Bound states of a waveguide link with two leads

· ← A · B · ·
· · C D E F G
· · H I · · ·
J · K L · · ·
M N O P Q R ·
· · S · · ↓ ·

A to S are unit squares. Each arrow continues its row or column to infinity. With hard walls, bound the eigenvalues λₙ of −∇² below the continuum.

Bounds are rounded outwards (lower ones down, upper ones up). Gaps and binding energies come from the printed numbers.

The leads are 1 wide, so the continuum's edge is π² = 9.869604. Hersch's method gives each shared border its own number p, and adds p∫ψ² over that border to the energy on one side and −p∫ψ² on the other, which changes nothing in total. Each piece then separates into intervals with these Robin coefficients at their ends (∞ at walls), and λ₁ is at least the lowest piece's level. The table gives each interval's two coefficients and its ground state, with rounded constants and coordinates measured within the piece, and adds up the exact levels, each rounded down.

piece | x ends: ground state | y ends: ground state | level ≥
A | (2.66, ∞): sin(2.41(1−x)) | (−1.85, ∞): sinh(1.74(1−y)) | 5.78 − 3.03 = 2.75
B | (∞, ∞): sin(πx) | (−2.69, ∞): sinh(2.66(1−y)) | 9.86 − 7.10 = 2.76
C | (∞, 0.16): sin(1.67x) | (−0.65, 1.85): sinh(0.0423(1−y) + 0.023) | 2.77 − 0.01 = 2.76
D | (−0.16, 1.76): sin(0.918(1−x) + 0.48) | (−0.26, ∞): sin(1.39(1−y)) | 0.84 + 1.91 = 2.75
E | (−1.76, 2.66): sinh(1.74(1−x) + 0.78) | (∞, 2.69): sin(2.41y) | −3.02 + 5.81 = 2.79
F | (−2.66, 2.69): sinh(2.66(1−x) + 2.6) | (∞, ∞): sin(πy) | −7.08 + 9.86 = 2.78
G | (−2.69, ∞): sinh(2.66(1−x)) | (∞, ∞): sin(πy) | −7.10 + 9.86 = 2.76
H | (∞, −0.08): sin(1.52x) | (−0.06, 0.65): cos(0.677y + 0.088) | 2.30 + 0.45 = 2.75
I | (0.08, ∞): sin(1.62(1−x)) | (−0.09, 0.26): cos(0.372y + 0.24) | 2.62 + 0.13 = 2.75
J | (∞, ∞): sin(πx) | (−2.69, ∞): sinh(2.66(1−y)) | 9.86 − 7.10 = 2.76
K | (∞, 0.02): sin(1.58x) | (0.21, 0.06): cos(0.509y − 0.39) | 2.50 + 0.25 = 2.75
L | (−0.02, ∞): sin(1.56(1−x)) | (0.27, 0.09): cos(0.585y − 0.43) | 2.42 + 0.34 = 2.76
M | (∞, −1.85): sinh(1.74x) | (∞, 2.69): sin(2.41y) | −3.03 + 5.81 = 2.78
N | (1.85, −2.66): cosh(2.66x + 0.86) | (∞, ∞): sin(πy) | −7.11 + 9.86 = 2.75
O | (2.66, 0.29): sin(1.32x + 0.46) | (2.69, −0.21): sin(1.01y + 0.36) | 1.75 + 1.01 = 2.76
P | (−0.29, 2.66): sin(0.932(1−x) + 0.34) | (∞, −0.27): sin(1.38y) | 0.86 + 1.89 = 2.75
Q | (−2.66, 1.85): cosh(2.66(1−x) + 0.86) | (∞, ∞): sin(πy) | −7.11 + 9.86 = 2.75
R | (−1.85, ∞): sinh(1.74(1−x)) | (2.66, ∞): sin(2.41(1−y)) | −3.03 + 5.78 = 2.75
S | (∞, ∞): sin(πx) | (∞, −2.69): sinh(2.66y) | 9.86 − 7.10 = 2.76

The leads at A and R, with p = −2.66, have π² − 2.66² ≥ 2.79. So λ₁ ≥ 2.75.

Cutting off a lead 1.5 widths down with a Robin wall of coefficient κ leaves a tail that costs at least its threshold minus κ². So λₙ is at least the smaller of that and the cut region's n-th level, which finite elements bound by Lehmann–Goerisch. The same functions, with tails that decay at the rate κ, give upper bounds. Binding is the edge minus the upper bound.

n | κ | lower | upper | binding/edge | gap/binding
1 | 2.639 | 2.89951 | 2.89953 | 70.6% | 0.00029%
2 | 2.358 | 4.30560 | 4.30564 | 56.4% | 0.00072%
3 | 1.784 | 6.68564 | 6.68577 | 32.3% | 0.0041%
4 | 1.374 | 7.97970 | 7.97983 | 19.1% | 0.0069%
5 | 1.175 | 8.48788 | 8.48803 | 14.0% | 0.011%
6 | 0.8572 | 9.13429 | 9.13449 | 7.45% | 0.027%
7 | 0.6797 | 9.40721 | 9.40746 | 4.68% | 0.054%
8 | 0.4315 | 9.68293 | 9.68329 | 1.89% | 0.19%

Neumann cuts at the arrows' tails leave level 9 at or above 10.71, so exactly eight levels lie below the edge. The maps give the trial probabilities in percent (uncertified), with the sign of ψ, or ± where both signs matter.

n = 1, with under 1% in the leads:
 ·  · <1  · <1  ·  ·
 ·  ·  5  5 <1 <1 <1
 ·  · 17 18  ·  ·  ·
<1  · 20 20  ·  ·  ·
<1 <1  8  7 <1 <1  ·
 ·  · <1  ·  ·  ·  ·

n = 2, with under 1% in the leads:
  ·   ·  −1   ·  <1   ·   ·
  ·   · −13 −14  −1  <1  <1
  ·   · −11 −12   ·   ·   ·
 <1   ·  +8  +8   ·   ·   ·
 <1  +1 +18 +12  <1  <1   ·
  ·   ·  +1   ·   ·   ·   ·

n = 3, with under 1% in the leads:
  ·   ·  +2   ·  +1   ·   ·
  ·   · +12 +14  +4  <1  <1
  ·   ·  ±7  ±8   ·   ·   ·
 <1   ·  ±9 −10   ·   ·   ·
 <1  +3 +21  +6  <1  <1   ·
  ·   ·  +3   ·   ·   ·   ·

n = 4, with 1% in the leads:
  ·   ·  −2   · +10   ·   ·
  ·   ·  −7  +9 +50  +9  <1
  ·   ·  −3  ±1   ·   ·   ·
 <1   ·  <1  +2   ·   ·   ·
 <1  −1  −3  +1  <1  <1   ·
  ·   ·  −1   ·   ·   ·   ·

n = 5, with 3% in the leads:
  ·   ·  +5   ·  <1   ·   ·
  ·   ·  +5  ±1  −1  <1  <1
  ·   ·  −3  −1   ·   ·   ·
 −1   ·  −3  +9   ·   ·   ·
 −3 −10 −18 +21  +9  +4   ·
  ·   ·  −3   ·   ·   ·   ·

n = 6, with 22% in the leads:
  ·   · −18   ·  −1   ·   ·
  ·   ·  −7  ±1  −2  −1  <1
  ·   ·  ±1  +5   ·   ·   ·
 <1   ·  −4  −1   ·   ·   ·
 +1  +1  ±1  +3 +11 +20   ·
  ·   ·  <1   ·   ·   ·   ·

n = 7, with 26% in the leads:
  ·   · +12   ·  +1   ·   ·
  ·   ·  +3  −3  +3  +2  <1
  ·   ·  ±1  −2   ·   ·   ·
 +2   ·  +3  ±1   ·   ·   ·
 +8  +4  ±1  −4  +5 +19   ·
  ·   ·  <1   ·   ·   ·   ·

n = 8, with 6% in the leads:
  ·   ·  <1   ·  <1   ·   ·
  ·   ·  <1  <1  <1  <1  <1
  ·   ·  −2  +1   ·   ·   ·
+14   ·  −2  +3   ·   ·   ·
+45 +13  −4  +4  ±1  −4   ·
  ·   ·  −1   ·   ·   ·   ·